Is the CCSD density matrix that of any state? HCCCHNH with its H1–N–C1–C2 dihedral at 30°, (8e, 8o)

The model geometry is planar Cs, with these bond lengths in Å: C1–N 1.28; C1–C2 1.42; C2–C3 1.20; N–H1 1.02; C1–H2 1.07; C3–H3 1.05. Angles: C1–C2–C3 180°, C2–C3–H3 180°, C2–C1–N 124°, H2–C1–N 117°, H1–N–C1 116°. Dihedral: C2–C1–N–H1 0°. From there the two halves turn rigidly about C1–N, until the dihedral H1–N–C1–C2 is 30°. H is the Coulomb Hamiltonian of 8 electrons in the 8 natural orbitals of a singlet CASSCF/cc-pVDZ solution, with 10 inner orbitals kept full. This finite model is defined by its integrals in double precision, and its lower bounds say nothing about the continuum.

Orbitals (main atomic weights):
1: σ(C1–C2); C2 2p 34%, C1 2s 26%, C1 2p 20%
2: σ(C1–N, C1–H2); H2 1s 29%, C1 2p 29%, C1 2s 19%
3: σ(C1–N, C1–H2); C1 2p 47%, N 2p 33%
4: π(C1–N); N 2p 53%, C1 2p 43%
5: π*(C1–N); C1 2p 51%, N 2p 44%
6: σ*(C1–N); C1 2s 41%, N 2p 23%, N 2s 12%
7: σ*(C1–H2); H2 1s 46%, C1 2p 35%
8: σ*(C1–C2); C1 2p 40%, C2 2s 26%

The determinant Φ with occupations |22220000⟩ lies at −169.7001 hartree. E is H's lowest singlet eigenvalue, in millihartree (mEh) from there, and −E will be called the correlation energy. Which positivity conditions do the CCSD moments break, and does that take the CCSD energy below E?

Energy bounds are rounded outwards (lower ones down, upper ones up), and the Hartree–Fock, MP2, CCSD and CCSD(T) energies towards E. The bounds' gaps, and the percentages that follow, come from the printed numbers.

⟨H⟩ is linear in the one- and two-electron density matrices (the moments), so its minimum under conditions that every state obeys is a lower bound, here certified in interval arithmetic. The minimizing moments are called the optimum. With annihilators a, occupations n = a†a and their total N, ⟨B†B⟩ ≥ 0 for any linear combination B of monomials aa (D), a†a† (Q) or a†a (G). For aaa (T1) or a†aa (T2), the three-electron terms cancel in ⟨B†B + BB†⟩ ≥ 0. The moments are spin-invariant, and obey the sum rules ⟨X(N − 8)⟩ = ⟨XS_z⟩ = 0 for X = 1 or a†a.

Full CI (1,764 singlet functions) gives a state Ψ with the leading weights |22220000⟩ 0.935, |22202000⟩ 0.033, |22111100⟩ 0.0054, |21211100⟩ 0.0030, |02220002⟩ 0.0024, |22111010⟩ 0.0022. Ψ proves E ≤ −105.642 and is numerically exact, so a lower bound's gap to that is its own slack. MP2, CCSD (iterated from the CISD amplitudes) and CCSD(T) are floating-point values for the same H, on the restricted Hartree–Fock solution that Φ relaxes to. Its HOMO–LUMO gap is 0.68 hartree. In mEh from Φ, it lies at −0.112, MP2 at −83.683, CCSD at −104.983 and CCSD(T) at −105.289.

The CCSD moments are symmetrized matrix elements between its left (Λ) and right states. They obey the sum rules and give its energy, but since the two states differ, squares need not be positive. Like the optima, they are uncertified. In this selection, n with no arrow counts both spins, and S is an orbital's spin.
rounded mean of | Ψ | CCSD | DQG+T1+T2 | DQG
n₁ | 1.987 | 1.987 | 1.987 | 1.982
n₂ | 1.982 | 1.982 | 1.982 | 1.978
n₃ | 1.979 | 1.979 | 1.978 | 1.977
n₄ | 1.919 | 1.920 | 1.919 | 1.910
n₅ | 0.082 | 0.080 | 0.082 | 0.090
n₆ | 0.021 | 0.021 | 0.021 | 0.024
n₇ | 0.018 | 0.018 | 0.019 | 0.022
n₈ | 0.013 | 0.012 | 0.013 | 0.017
a†₅↑a†₅↓a₄↓a₄↑ | −0.179 | −0.178 | −0.179 | −0.186
a†₈↑a†₈↓a₁↓a₁↑ | −0.051 | −0.051 | −0.051 | −0.060
a†₇↑a†₇↓a₃↓a₃↑ | −0.041 | −0.040 | −0.041 | −0.046
S₄·S₅ | −0.006 | −0.006 | −0.006 | −0.005

An eigenvalue is the least value of a condition's mean square over B with coefficients of norm 1. For the CCSD moments:
condition | eigenvalue | its operator B
D | −0.00009 | 0.67 a₅↓a₅↑ − 0.55 a₆↓a₆↑ − 0.40 a₇↓a₇↑ − 0.20 a₈↓a₈↑ + 0.12 a₄↓a₄↑ + …
Q | −0.00009 | 0.73 a†₄↑a†₄↓ − 0.48 a†₃↑a†₃↓ − 0.30 a†₂↑a†₂↓ − 0.19 a†₁↑a†₁↓ + 0.16 a†₂↑a†₃↓ + …
G | −0.00009 | 0.56 a†₄↑a₅↓ − 0.45 a†₃↑a₇↓ + 0.37 a†₂↑a₆↓ − 0.36 a†₃↑a₆↓ + 0.24 a†₁↑a₈↓ + …
T1 | above −10⁻⁵ | –
T2 | −0.00024 | 0.51 n₅↑a₄↑ + 0.47 n₅↓a₄↑ − 0.27 n₄↓a₄↑ − 0.26 a†₄↓a₅↓a₅↑ + 0.22 a†₆↑a₅↑a₃↑ + …

CCSD violates D, for example on orbitals 2, 3 [σ(C1–N, C1–H2)], 4 [π(C1–N)], 5 [π*(C1–N)] and 6 [σ*(C1–N)]. Take B₁ = a₄↑a₂↑, B₂ = a₄↑a₃↑ and B₃ = a₆↑a₅↑.
rounded mean of | Ψ | CCSD
B₁†B₁ = n₂↑n₄↑ | 0.950922 | 0.951346
B₂†B₂ = n₃↑n₄↑ | 0.950364 | 0.950798
B₃†B₃ = n₅↑n₆↑ | 0.001546 | 0.001046
B₁†B₂ = n₄↑a†₂↑a₃↑ | −0.000471 | −0.000503
B₁†B₃ = a†₂↑a†₄↑a₆↑a₅↑ | −0.013002 | −0.012594
B₂†B₃ = a†₃↑a†₄↑a₆↑a₅↑ | 0.029731 | 0.029120
For B = B₁ − 2B₂ + 65B₃, the last column gives ⟨B†B⟩ = 0.951346 + 4×0.950798 + 4225×0.001046 + 4×0.000503 − 130×0.012594 − 260×0.029120 = −0.032520, against 1.865792 in Ψ.

CCSD violates Q, for example on orbitals 4 [π(C1–N)], 5 [π*(C1–N)] and 6 [σ*(C1–N)]. Take B₁ = a†₆↑a†₆↓, B₂ = a†₅↑a†₅↓ and B₃ = a†₄↑a†₄↓.
rounded mean of | Ψ | CCSD
B₁†B₁ = (1−n₆↑)(1−n₆↓) = 1 − n₆↑ − n₆↓ + n₆↑n₆↓ | 0.982421 | 0.982718
B₂†B₂ = (1−n₅↑)(1−n₅↓) = 1 − n₅↑ − n₅↓ + n₅↑n₅↓ | 0.952616 | 0.953340
B₃†B₃ = (1−n₄↑)(1−n₄↓) = 1 − n₄↑ − n₄↓ + n₄↑n₄↓ | 0.034072 | 0.033392
B₁†B₂ = a₆↓a₆↑a†₅↑a†₅↓ = a†₅↑a†₅↓a₆↓a₆↑ | 0.003778 | 0.003807
B₁†B₃ = a₆↓a₆↑a†₄↑a†₄↓ = a†₄↑a†₄↓a₆↓a₆↑ | −0.015994 | −0.015956
B₂†B₃ = a₅↓a₅↑a†₄↑a†₄↓ = a†₄↑a†₄↓a₅↓a₅↑ | −0.178954 | −0.177892
For B = B₁ + 10B₂ + 53B₃, the last column gives ⟨B†B⟩ = 0.982718 + 100×0.953340 + 2809×0.033392 + 20×0.003807 − 106×0.015956 − 1060×0.177892 = −0.065870, against 0.641225 in Ψ.

The lower bounds L are:
conditions | L | gap over −E | seconds
DQ | −480.868 | 355% | 1.1
DQG | −119.250 | 13% | 1.4
DQG+T1 | −108.964 | 3.1% | 3.1
DQG+T1+T2 | −105.940 | 0.28% | 28
Each comes with an identity ⟨H⟩ − L = a sum of squares, which holds for any moments that obey the sum rules. Split by condition, the certificates found give, in mEh:
certificate | moments | D | Q | G | T1 | T2 | rounding | ⟨H⟩ − L
DQ | Ψ | 178.516 | 196.709 | – | – | – | 0.001 | 375.226
DQ | CCSD | 178.062 | 197.823 | – | – | – | 0.000 | 375.885
DQG | Ψ | 1.178 | 1.432 | 10.997 | – | – | 0.001 | 13.608
DQG | CCSD | 1.178 | 1.394 | 11.694 | – | – | 0.001 | 14.267
DQG+T1 | Ψ | 0.069 | 0.091 | 1.203 | 1.958 | – | 0.001 | 3.322
DQG+T1 | CCSD | 0.019 | 0.021 | 1.989 | 1.952 | – | 0.000 | 3.981
DQG+T1+T2 | Ψ | 0.003 | 0.004 | 0.124 | 0.000 | 0.167 | 0.000 | 0.298
DQG+T1+T2 | CCSD | 0.004 | 0.002 | 0.422 | 0.000 | 0.530 | −0.001 | 0.957

CCSD is at least 0.659 mEh above E (about 0.62% of −E), although no state has its moments. CCSD(T) is at least 0.353 mEh above E (about 0.33% of −E). MP2 is at least 21.959 mEh above E (about 21% of −E).